Ground-state phase diagram of the Ising model on the Lieb lattice

The infinite Lieb lattice consists of the integer points (x, y) with no odd coordinate (type A) or one (type B), with metric R² = x² + y². Each site has a spin σ = ±1, and H = Σ J σᵢσⱼ − Σ h σᵢ, counting each pair once, with couplings labelled by symmetry class.

class | R² | example | pairs per site
1 | 1 | (0,0) to (1,0), A–B | 4/3
4 | 5 | (0,0) to (2,1), A–B | 8/3

Bound the ground-state energy per site, E₀, for all real J₁, J₄, h_A and h_B.

With spatial averages M = ⟨σ⟩ and C = ⟨σᵢσⱼ⟩, the energy per site is E = −(1/3)h_A M_A − (2/3)h_B M_B + (4/3)J₁C₁ + (8/3)J₄C₄. An inequality that holds in every state of a small cluster can be averaged over all the cluster's symmetry images. That makes it a linear constraint on these moments in any configuration, periodic or not. Below, a, b, c, … are the values on a cluster's sites, in order, and brackets give the classes of their pairs. A star marks the image under reversal of all spins.

On the pair a (0,0), b (2,1) [types AB; in class 4], L₁ = ⟨(1−a)(1−b)⟩ = 1 − M_A − M_B + C₄ ≥ 0.
On (0,0), (1,0) [types AB; in class 1], L₂ = ⟨(1−a)(1−b)⟩ = 1 − M_A − M_B + C₁ ≥ 0.
On the sites of L₂, L₃ = ⟨(1−a)(1+b)⟩ = 1 − M_A + M_B − C₁ ≥ 0.
On the sites of L₁, L₄ = ⟨(1−a)(1+b)⟩ = 1 − M_A + M_B − C₄ ≥ 0.
On the 4-site cluster a (2,0), b (1,0), c (0,0), d (0,1) [types ABAB; ab, bc, cd in class 1; da in 4], one of a = b, b = c, c = d, d ≠ a must fail. Their failure rates obey 3(1 − C₁)/2 + (1 + C₄)/2 ≥ 1, or L₅ = 2 − 3C₁ + C₄ ≥ 0.
On a (0,0), b (0,1), c (2,0), d (1,2) [types ABAB; ab in 1; bc, cd, da in 4], one of a = b, b ≠ c, c ≠ d, d ≠ a must fail. Their failure rates obey (1 − C₁)/2 + 3(1 + C₄)/2 ≥ 1, or L₆ = 2 − C₁ + 3C₄ ≥ 0.
On a (0,0), b (1,2), c (2,0), d (0,1) [types ABAB; da in 1; ab, bc, cd in 4], one of a = b, b = c, c = d, d ≠ a must fail. Their failure rates obey 3(1 − C₄)/2 + (1 + C₁)/2 ≥ 1, or L₇ = 2 + C₁ − 3C₄ ≥ 0.
On a (2,0), b (0,1), c (0,0), d (1,0) [types ABAB; bc, cd, da in 1; ab in 4], one of a = b, b ≠ c, c ≠ d, d ≠ a must fail. Their failure rates obey (1 − C₄)/2 + 3(1 + C₁)/2 ≥ 1, or L₈ = 2 + 3C₁ − C₄ ≥ 0.

These and their starred images enclose a polytope with 12 vertices, listed here up to reversal. As E is linear, its least value at a vertex bounds E₀ from below.

vertex | k with Lₖ = 0 | M_A | M_B | C₁ | C₄ | E
I | 1, 2, 3, 3*, 4, 4*, 5, 7 | 1 | 1 | 1 | 1 | (4J₁ + 8J₄ − h_A − 2h_B)/3
II | 1, 1*, 2, 2*, 3*, 4*, 6, 8 | −1 | 1 | −1 | −1 | (h_A − 4J₁ − 8J₄ − 2h_B)/3
III | 1, 3*, 5, 6 | 0 | 1/2 | 1/2 | −1/2 | (2J₁ − 4J₄ − h_B)/3
IV | 2, 4*, 7, 8 | 0 | 1/2 | −1/2 | 1/2 | (4J₄ − 2J₁ − h_B)/3
V | 1, 3, 5, 6 | 1/2 | 0 | 1/2 | −1/2 | (4J₁ − 8J₄ − h_A)/6
VI | 2, 4, 7, 8 | 1/2 | 0 | −1/2 | 1/2 | (8J₄ − 4J₁ − h_A)/6

Periodic structures realize these:
I: σ = +1 everywhere.
II: σ = −1 on type A and σ = +1 on type B.
III: σ = −1 only where y ≡ 0 mod 4 (6-site cell).
IV: σ = −1 only where 2x + y ≡ 0 mod 4 (6-site cell).
V: σ = −1 only at (0,0), (1,0), (3,0), (0,1), (0,3), with periods (4,0), (0,4) (12-site 2×2 cell).
VI: σ = −1 only at (0,0), (2,1), (1,2), (3,2), (2,3), with periods (4,0), (0,4) (12-site 2×2 cell).

As all 12 are realized, the bound is always exact. A realized vertex is a ground state wherever no adjacent vertex (in brackets) is lower, for example:
IV: 6J₁ + 4J₄ ≥ h_A + h_B (I), h_A ≥ 2J₁ + 12J₄ + h_B (II), 2h_B ≥ h_A (VI), h_A + 2h_B ≥ 0 (VI*).
V: 4J₁ + 24J₄ ≥ h_A + 4h_B (I), 4h_B ≥ 12J₁ + 8J₄ + h_A (II*), h_A ≥ 2h_B (III), h_A + 2h_B ≥ 0 (III*).
VI: 12J₁ + 8J₄ ≥ h_A + 4h_B (I), 4h_B ≥ 4J₁ + 24J₄ + h_A (II*), h_A ≥ 2h_B (IV), h_A + 2h_B ≥ 0 (IV*).

The last table starts from the box in which each moment has its own range, and admits the Lₖ by cluster size. It counts the region's vertices and those that a structure realizes. The searches whose results were kept took 0.01 s, with candidate clusters and inequalities already listed.

inequalities | vertices | realized | relative volume
none | 16 | 4 | 7.38
up to 2 sites | 6 | 4 | 1.23
up to 4 sites | 12 | 12 | 1.00